Effective mass along ∇y from the ground state's density, in an orthorhombic lattice with space group Pmm2

In the infinite continuum, H = −∇² + (∇²√ρ)/√ρ has ground state √ρ, where

ρ = 1 − 0.2 C₁ − 0.3 C₂ + 0.15 C₃ + 0.4 C₄
C₁ = cos z
C₂ = sin z
C₃ = cos x cos z
C₄ = cos y cos z

The coordinates are the phases of the reciprocal basis vectors, in which ∇² = ∂x² + 1.5∂y² + 0.5∂z². For small k along ∇y the lowest band is φ|k|². Bound φ = m/m*, which is also a mean-field condensate's superfluid fraction at this density.

Bounds are rounded outwards (lower ones down, upper ones up). Percentages come from the printed numbers.

For periodic u, the state √ρ exp(iκ(y + u)) has energy κ²J, where J = ⟨ρ|∇(y + u)|²⟩ is a mean over the cell. The best u is exact to order κ², so φ = min J/1.5. Subdividing the cell proves 0.19 ≤ ρ ≤ 1.81, so φ ≥ 0.19. By Cauchy–Schwarz, any conserved current also gives a lower bound. A uniform one gives φ ≥ 1/⟨1/ρ⟩ ≥ 0.86, and straight streamlines (Leggett) the mean of each line's harmonic mean, φ ≥ 0.95. At fixed y, ρ averages to 1, so no u(y) improves on φ ≤ 1.

Any u has a residual r = ∇·ρ∇(y + u), and correcting it would lower J by exactly ⟨r (−∇·ρ∇)⁻¹ r⟩. Replacing ρ there by its extremes puts the minimum between J − R/0.19 and J − R/1.81, where R = ⟨r (−∇²)⁻¹ r⟩. These eight waves are needed, with −∇²f = tf:

wave | t | mean square
f₁ = sin y cos z | 2 | 1/4
f₂ = sin y | 1.5 | 1/2
f₃ = cos x sin y | 2.5 | 1/4
f₄ = sin y sin 2z | 3.5 | 1/4
f₅ = sin y cos 2z | 3.5 | 1/4
f₆ = cos x sin y cos 2z | 4.5 | 1/8
f₇ = sin 2y | 6 | 1/2
f₈ = sin 2y cos 2z | 8 | 1/4

∇y·∇C₁ = 0, ∇y·∇C₂ = 0, ∇y·∇C₃ = 0 and ∇y·∇C₄ = −1.5 f₁. So u = 0 has r = −0.6 f₁ and R = 0.6²×(1/4)/2 ≈ 0.04500, giving 0.842 ≤ φ ≤ 0.984, which gains nothing from below. Next vary u in f₁.

−∇·(C₁∇f₁) = (3/4) f₂ + (5/4) f₅
−∇·(C₂∇f₁) = (5/4) f₄
−∇·(C₃∇f₁) = (3/4) f₃ + (5/4) f₆
−∇·(C₄∇f₁) = (3/4) f₇ + f₈

With coefficient c₁, J = 1.5 + 0.3 c₁ + 0.5 c₁². Near its minimum, u = −0.3 f₁ has J ≈ 1.4550 and
r = −0.045 f₂ + 0.03375 f₃ − 0.1125 f₄ − 0.075 f₅ + 0.05625 f₆ + 0.09 f₇ + 0.12 f₈.
Then R ≈ 0.00331 (its largest parts being 27% from f₄, 20% from f₇ and 20% from f₂), so 0.958 ≤ φ ≤ 0.969. The best u has the symmetry of ∇y·∇ρ, and all such waves up to a cutoff give:

symmetrized waves in u | J/1.5 ≤ | φ ≥ | φ ≤ | width/(1 − φ) | time
3 with t ≤ 2 | 0.9696 | 0.9599 | 0.9686 | 27% | 0.8 ms
8 with t ≤ 3.5 | 0.9685 | 0.9634 | 0.9680 | 14% | 0.7 ms
18 with t ≤ 6.5 | 0.9678 | 0.9657 | 0.9676 | 5.8% | 0.8 ms
41 with t ≤ 10.5 | 0.96733 | 0.96704 | 0.96730 | 0.79% | 0.9 ms
94 with t ≤ 18.5 | 0.967252 | 0.967221 | 0.967249 | 0.085% | 2 ms
210 with t ≤ 31.5 | 0.9672431 | 0.9672400 | 0.9672428 | 0.0085% | 4 ms
470 with t ≤ 54.5 | 0.96724214 | 0.96724197 | 0.96724212 | 0.00046% | 13 ms

So 1.03386730 ≤ m*/m ≤ 1.03386747. Second order in ρ − 1 gives 1 − 0.04500/1.5, which is provably too high, by about 8.4% of 1 − φ. Along ∇x, φ lies in [0.9959, 0.9960], so that direction is lighter. Along ∇z, φ lies in [0.9174, 0.9175], so that direction is heavier.

Changing the modulation gives:

ρ | second order | certified φ
1 − 0.1 C₁ − 0.15 C₂ + 0.075 C₃ + 0.2 C₄ | 0.9925 | [0.9923, 0.9924]
1 − 0.3 C₂ + 0.15 C₃ + 0.4 C₄ | 0.9700 | [0.9683, 0.9684]
1 − 0.2 C₁ + 0.15 C₃ + 0.4 C₄ | 0.9700 | [0.9680, 0.9681]
1 − 0.2 C₁ − 0.3 C₂ + 0.4 C₄ | 0.9700 | [0.9674, 0.9675]
1 − 0.2 C₁ − 0.3 C₂ + 0.15 C₃ | 1 | 1